The vertical doublet–quartet gap of AlC, by partitioning

AlC has a bond of 1.97 Å, with z pointing from Al to C. Ĥ is the Coulomb Hamiltonian of 7 electrons (12 more are frozen) in 8 orbitals: 5σ² 6σ² 7σ¹ 2π² of Hartree–Fock (ROHF) in cc-pVTZ, and the 3 virtual combinations closest to the STO-3G space. Its rounded integrals define a finite-basis problem, not the continuum one. Energies are in mEh, with totals counted from E(ROHF) = −279.664 Eh. The spin-averaged Fock levels are 5σ −730 (79% on C), 6σ −353 (92% on Al), 7σ −151 (87% on C), 2π −123 (92% on C), 3π 278 (92% on Al) and 8σ 539 (73% on Al). Percentages are uncertified weights of orbitals on atoms and, below, of vectors in excitations i → a of the ROHF determinant (only the largest are listed). The active orbitals are then relaxed to minimize the mean energy of the two states below (CASSCF), and keep their names.

Bound G = E(quartet) − E(doublet) between the lowest states of each spin in these orbitals (labels in C₂v), from growing sets of perturbatively selected configurations. Bounds are rounded outwards. Widths are taken from the printed bounds; other table entries, intermediate steps and diagnostics use unrounded values.

As an exception, the bounds on G come from the printed bounds on the two energies. The Ritz bound U is rounded up.

Each set starts from the heaviest configuration in its spin's lowest state, as found by an untimed diagonalization. The kept configurations give a Ritz bound U, with residual r. Replacing Ĥ's block among the others by anything smaller gives a lower bound, as a small Schur complement. Two choices are a flat floor q, and a scaled diagonal U + κ(D − U), with D each configuration's mean energy. The best q and κ are found from that whole block, and proved by Cholesky factorizations. For small r, the scaled bound is usually about U − e₂/κ, where e₂ = Σr²/(D − U) is the second-order correction.

The doublet (588 ²B₂ states) starts from 7σ → 2π. Left outside is a state that is 84% 2π → 7σ, too low for a useful κ. With a residual norm of 252.03 and q = 33, the flat bound is 92.21 − √(59.21² + 252.03²) ≈ −166.7.
kept | ms | U | ‖r‖ | q | flat bound | e₂ | κ | scaled bound | state that limits κ
1 | 39 | 151.5 | 252 | 33 | −166.7 | – | – | – | 84% 2π → 7σ
7 | 72 | 79.6 | 202 | 150 | −118.6 | 52.0 | 0.18 | −100.6 | 38% 6σ → 3π
16 | 70 | 40.9 | 202 | 203 | −124.6 | 41.1 | 0.27 | −93.5 | 22% 6σ² → 7σ 3π
57 | 73 | 16.6 | 159 | 229 | −169.4 | 21.5 | 0.45 | −53.1 | 42% 7σ → 3π
122 | 97 | 2.7 | 113 | 234 | −168.1 | 9.70 | 0.47 | −47.8 | 39% 7σ → 3π
265 | 200 | −6.6 | 47.3 | 348 | −14.4 | 1.25 | 0.63 | −8.8 | 32% 6σ² 7σ → 2π 3π²
With 122 kept, the scaled bound is 40 under the uncertified −7.997, and the flat one 160. Plain U − e₂ is no bound: with 7 kept it gives 27.6, above that −7.997.

The quartet (352 ⁴A₂ states) starts from ROHF's occupations. Its largest second-order terms are 11.7 (6σ² → 3π²), 5.86 (5σ 2π → 3π 8σ) and 4.35 (6σ 2π → 7σ 3π). With a residual norm of 198.18 and q = 62, the flat bound is 33.71 − √(28.29² + 198.18²) ≈ −166.5.
kept | ms | U | ‖r‖ | q | flat bound | e₂ | κ | scaled bound | state that limits κ
1 | 23 | 5.5 | 198 | 62 | −166.5 | 48.7 | 0.17 | −131.1 | 45% 6σ → 7σ
4 | 24 | −6.0 | 183 | 152 | −127.0 | 37.1 | 0.40 | −82.3 | 48% 6σ → 7σ
13 | 24 | −15.3 | 161 | 155 | −116.5 | 28.0 | 0.42 | −76.2 | 53% 6σ → 7σ
36 | 25 | −32.3 | 111 | 196 | −87.4 | 12.3 | 0.55 | −55.6 | 51% 2π → 3π
78 | 31 | −42.8 | 66.8 | 396 | −55.6 | 3.15 | 0.65 | −48.3 | 34% 6σ 7σ → 3π²
158 | 53 | −45.3 | 36.8 | 422 | −48.6 | 0.889 | 0.69 | −46.7 | 28% 6σ 7σ → 3π²
With 78 kept, the scaled bound is 2.0 under the uncertified −46.253, and the flat one 9.3. Plain U − e₂ is no bound: with 1 kept it gives −43.2, above that −46.253. Ignoring the signs outside the kept 78, as Gershgorin's discs do, would cut κ from 0.65 to 0.06.

Factorizations show that no other symmetry of either spin in this space falls below its bound. Row by row, with the better lower bound, G lies in [−282.6, 172.2], [−161.9, 94.6], [−117.1, 78.2], [−72.2, 20.8], [−51.0, 5.0] and [−40.1, −36.5]. The last is [−1.092, −0.993] eV, with a width of 9.4% of the uncertified |G| = 38.26 mEh. In this space the quartet is lower, as row 6 is the first to show.

Varying Al–C, with new orbitals and about 45% kept:
Al–C | doublet | energy | quartet | energy | G
1.70 Å | ²B₁, 38% 7σ → 2π | [−1.1, 0.6] | ⁴A₂, 89% ROHF's occupations | [−15.9, −14.7] | [−16.5, −13.6]
1.97 Å | ²B₂, 39% 7σ → 2π | [−8.8, −6.6] | ⁴A₂, 89% ROHF's occupations | [−46.7, −45.3] | [−40.1, −36.5]
2.30 Å | ²B₁, 84% 2π → 7σ | [10.6, 11.8] | ⁴A₂, 90% ROHF's occupations | [−32.8, −31.4] | [−44.6, −42.0]
2.70 Å | ²B₁, 86% 2π → 7σ | [29.5, 30.7] | ⁴A₂, 88% ROHF's occupations | [0.0, 1.3] | [−30.7, −28.2]
3.20 Å | ²B₂, 71% 2π → 7σ | [49.08, 49.57] | ⁴A₂, 85% ROHF's occupations | [24.6, 35.3] | [−24.97, −13.78]

So G is lower at 2.30 Å than at any other value shown.